A correlation in the Ising ferromagnet on the diamond lattice

The infinite diamond lattice has sites A and B in each cell (x,y,z). The bonds are A–B, A–B(−1,0,0), A–B(0,−1,0), A–B(0,0,−1) and their translates, where a bare letter means cell 0. Each site has a spin + or −, and δᵢⱼ is 1 for equal spins and 0 otherwise. The Boltzmann weight has a factor (4/3)^δᵢⱼ for each bond. Up to a shift of the energy's zero, that is H = −ΣJσᵢσⱼ with βJ = 0.144. Bound ⟨δᵢⱼ⟩ on sites A and B(0,−1,0), averaged over the lattice's symmetries, in any periodic Gibbs state.

Bounds are rounded outwards (lower ones down, upper ones up), and the gaps between them come from the printed numbers.

Averaging over lattice symmetries and reversing all spins keeps a state Gibbs. In a Gibbs state any finite set of free sites has Boltzmann probabilities given its boundary (the Dobrushin–Lanford–Ruelle equations), but the boundary's distribution is unknown. So any quantity's average lies between its least and greatest conditional mean, and terms that average to zero by symmetry may be added to it first. The tables give these conditional means, with one boundary state for each distinct row of means, and in each ⟨X⟩ is the wanted average.

Let site 0 = A be free, with the boundary 1 = B, 2 = B(−1,0,0), 3 = B(0,−1,0), 4 = B(0,0,−1). Take X = (δ₀₁ + δ₀₂ + δ₀₃ + δ₀₄)/4.
boundary | odds +:− | X
++++ | 256:81 | 256/337
+++− | 16:9 | 57/100
++−− | 1:1 | 1/2
X is least at ++−−, so ⟨X⟩ ≥ 1/2. X is greatest at ++++, so ⟨X⟩ ≤ 256/337.

Let sites 0 = B(−1,0,0) and 1 = A be free, with the boundary 2 = A(−1,0,0), 3 = A(−1,1,0), 4 = A(−1,0,1), 5 = B, 6 = B(0,−1,0), 7 = B(0,0,−1). Take X = δ₀₁ and Y = (δ₀₂ + δ₀₃ + δ₀₄ + δ₁₅ + δ₁₆ + δ₁₇)/6. By symmetry ⟨X⟩ = ⟨Y⟩.
boundary | odds ++:+−:−+:−− | X | Y | X − (5/16)(X − Y) | X + (7/13)(X − Y)
++++++ | 4096:1296:1296:729 | 0.6505 | 0.7270 | 0.674 | 0.609
+++++− | 256:144:81:81 | 337/562 | 0.6225 | 0.607 | 0.587
++++−− | 256:256:81:144 | 400/737 | 81/134 | 0.562 | 0.509
+++−−− | 2304:4096:729:2304 | 4608/9433 | 6400/9433 | 5168/9433 | 0.386
++−++− | 16:9:9:9 | 25/43 | 68/129 | 0.564 | 1024/1677
++−+−− | 16:16:9:16 | 32/57 | 89/171 | 0.549 | 0.583
X − (5/16)(X − Y) is least at +++−−−, so ⟨X⟩ ≥ 5168/9433. X + (7/13)(X − Y) is greatest at ++−++−, so ⟨X⟩ ≤ 1024/1677.

Using every such identity gives a linear program for the boundary states' probabilities. Each row below adds one set of free sites, which replaces any that it contains. Gaps are relative to |⟨δᵢⱼ⟩ − 1/2|, the distance from random states, which is 0.0730 at the last row's midpoint.
region added | unknowns | ⟨δᵢⱼ⟩ ≥ | ⟨δᵢⱼ⟩ ≤ | gap | time
each single site | 3 | 0.500 | 0.760 | 356% | 0.02 s
B(−1,0,0), A | 8 | 0.548 | 0.611 | 86% | 0.02 s
B(0,−1,0), A(1,−1,0), A | 44 | 0.562 | 0.586 | 33% | 0.06 s
B(0,0,−1), A(1,0,−1), A(0,1,−1), A | 104 | 0.566 | 0.586 | 27% | 0.2 s
B(0,0,−1), A(1,0,−1), B(0,−1,0), A(1,−1,0), A | 648 | 0.5686 | 0.5766 | 11% | 4 s
B(1,−1,−1), B(0,0,−1), A(1,0,−1), B(0,−1,0), A(1,−1,0), A | 330 | 0.5687 | 0.5766 | 11% | 2 s
B(0,0,−1), A(1,0,−1), B(1,0,−1), A(0,1,−1), B(0,1,−1), A, B | 978 | 0.5694 | 0.5765 | 9.7% | 20 s

In row 4, the range is [0.554, 0.622] from one region and its own symmetries alone, the same with identities between single sites and [0.566, 0.586] with those between pairs. The largest shifts, in total variation, that each neighbour alone can cause in a site's distribution sum to as much as 4×7/50 = 0.560, so Dobrushin's criterion proves the Gibbs state unique. With the weight (4/3)^(δᵢⱼ) changed to w^(δᵢⱼ), row 4 gives [0.523, 0.525] at w = 11/10, [0.544, 0.549] at w = 6/5, [0.601, 0.699] at w = 5/3 and [0.640, 0.923] at w = 5/2.